He⁺ in a hard sphere with a rhombic field

In atomic units and without spin, H = ½p² − 2/r + 0.5(x² − y²) in the continuum ball r < 2, with ψ = 0 at its wall. Enclose E, the lowest level with L_z ≡ 0 mod 2, odd parity in y and even parity in z. Levels are counted within that sector.

Bounds are rounded outwards (lower ones and floors down, upper ones up). Gaps come from the printed numbers.

Split off U = 0.5(x² − y²), which is at least −2 in the ball. The rest separates, and local energies bound its first levels:
level | orbital (m) | at least | with U = −2
1 | 3d (2) | 2.485 | 0.485
2 | 5g (2) | 6.919 | 4.919
3 | 5g (4) | 6.919 | 4.919
4 | 4d (2) | 8.273 | 6.273
5 | 7i (2) | 12.462 | 10.462

Try f = r²(2 − r)Y(2, 2), where Y(ℓ, m) are normalized spherical harmonics with Condon–Shortley signs, taken real and going as sin mφ.
  (x² − y²)Y(2, 2) = r²[(2√21/21)Y(4, 4)], and ⟨r²⟩ = 112/55.
With ⟨½p²⟩ = 9/2 and ⟨1/r⟩ = 3/4, E ≤ 4.5 − 1.5 ≤ 3.000, and the variance is 9.374. Temple's bound E ≥ ⟨H⟩ − variance/(ρ − ⟨H⟩) needs a floor ρ under level 2 but above ⟨H⟩, and 4.919 is one.

To raise it, replace U by sU − 2(1 − s), so that every level rises with s. A floor ρ for one level then stays valid at larger s. There, each negative root of (H − ρ)v = μ(H − ρ)²v in a basis gives a floor ρ + 1/μ for one of the levels below (Lehmann). With 168 polynomials, and each s chosen beforehand from their Ritz values:
s | floor used | new floors, from level 1 | seconds, given the matrices
1 | 10.462 for level 5 | 2.450, 6.742, 7.023, 8.304 | 0.008
With ρ = 6.742 as the floor for level 2, the single function f gives E ≥ 3.0000 − 9.374/3.742 ≥ 0.4. Four orthogonal functions, each normalized, do better:
function | row of H | row of H² | coefficient
r²(2 − r)Y(2, 2) | 3.0000, 1.9903, 0.4730, 0 | 18.3738, 49.8602, 6.1496, 3.5082 | 100
r²(2 − r)(r − 7/5)Y(2, 2) | 1.9903, 10.2143, 0.2935, 0.3627 | 49.8602, 214.3772, 8.7304, 15.3498 | −23
r⁴(2 − r)Y(4, 4) | 0.4730, 0.2935, 8.4500, 4.5846 | 6.1496, 8.7304, 127.5642, 267.6375 | −8
r⁴(2 − r)(r − 11/7)Y(4, 4) | 0, 0.3627, 4.5846, 20.8864 | 3.5082, 15.3498, 267.6375, 970.5909 | 2
That mixture has ⟨H⟩ ≈ 26043.4627/10597 ≈ 2.4576, ⟨H²⟩ ≈ 64633.2168/10597 ≈ 6.0992 and variance 0.0594, so 2.443 ≤ E ≤ 2.458.

Lehmann's lower bound is Temple's for the best mixture. Here it and Ritz's upper bound use polynomials in r, x, y and z that vanish at the wall, and Δ ≈ 4.29 is the distance to level 2.
degree | functions | Lehmann from 4.919 | Lehmann from 6.742 | Ritz | gap/Δ | seconds, given the matrices
3 | 1 | −1.9 | 0.4 | 3.1 | 0.63 | 0.003
4 | 2 | 2.401 | 2.440 | 2.488 | 0.011 | 0.003
5 | 5 | 2.419 | 2.445 | 2.462 | 0.0040 | 0.003
6 | 8 | 2.4489 | 2.45046 | 2.45109 | 1.5e-4 | 0.003
7 | 14 | 2.45019 | 2.45072 | 2.45089 | 4.0e-5 | 0.003
9 | 30 | 2.4508065 | 2.4508082 | 2.4508094 | 2.8e-7 | 0.004

The best function has ⟨x² − y²⟩ ≈ −0.139 (f has 0), and its largest weights are 0.9922 on Y(2, 2), 0.0077 on Y(4, 4), 2.0e-5 on Y(6, 6) and 8.1e-6 on Y(4, 2) (uncertified).

Scaling the applied field:
factor | steps in s | level 2's floor before | after | lower | upper
0.1 | 0 | 6.719 | 6.719 | 2.48507 | 2.48508
0.3 | 1 | 6.319 | 6.873 | 2.48231 | 2.48232
0.7 | 2 | 5.519 | 6.676 | 2.46847 | 2.46848
1 | 1 | 4.919 | 6.742 | 2.45080 | 2.45081
1.3 | 1 | 4.319 | 6.677 | 2.42685 | 2.42686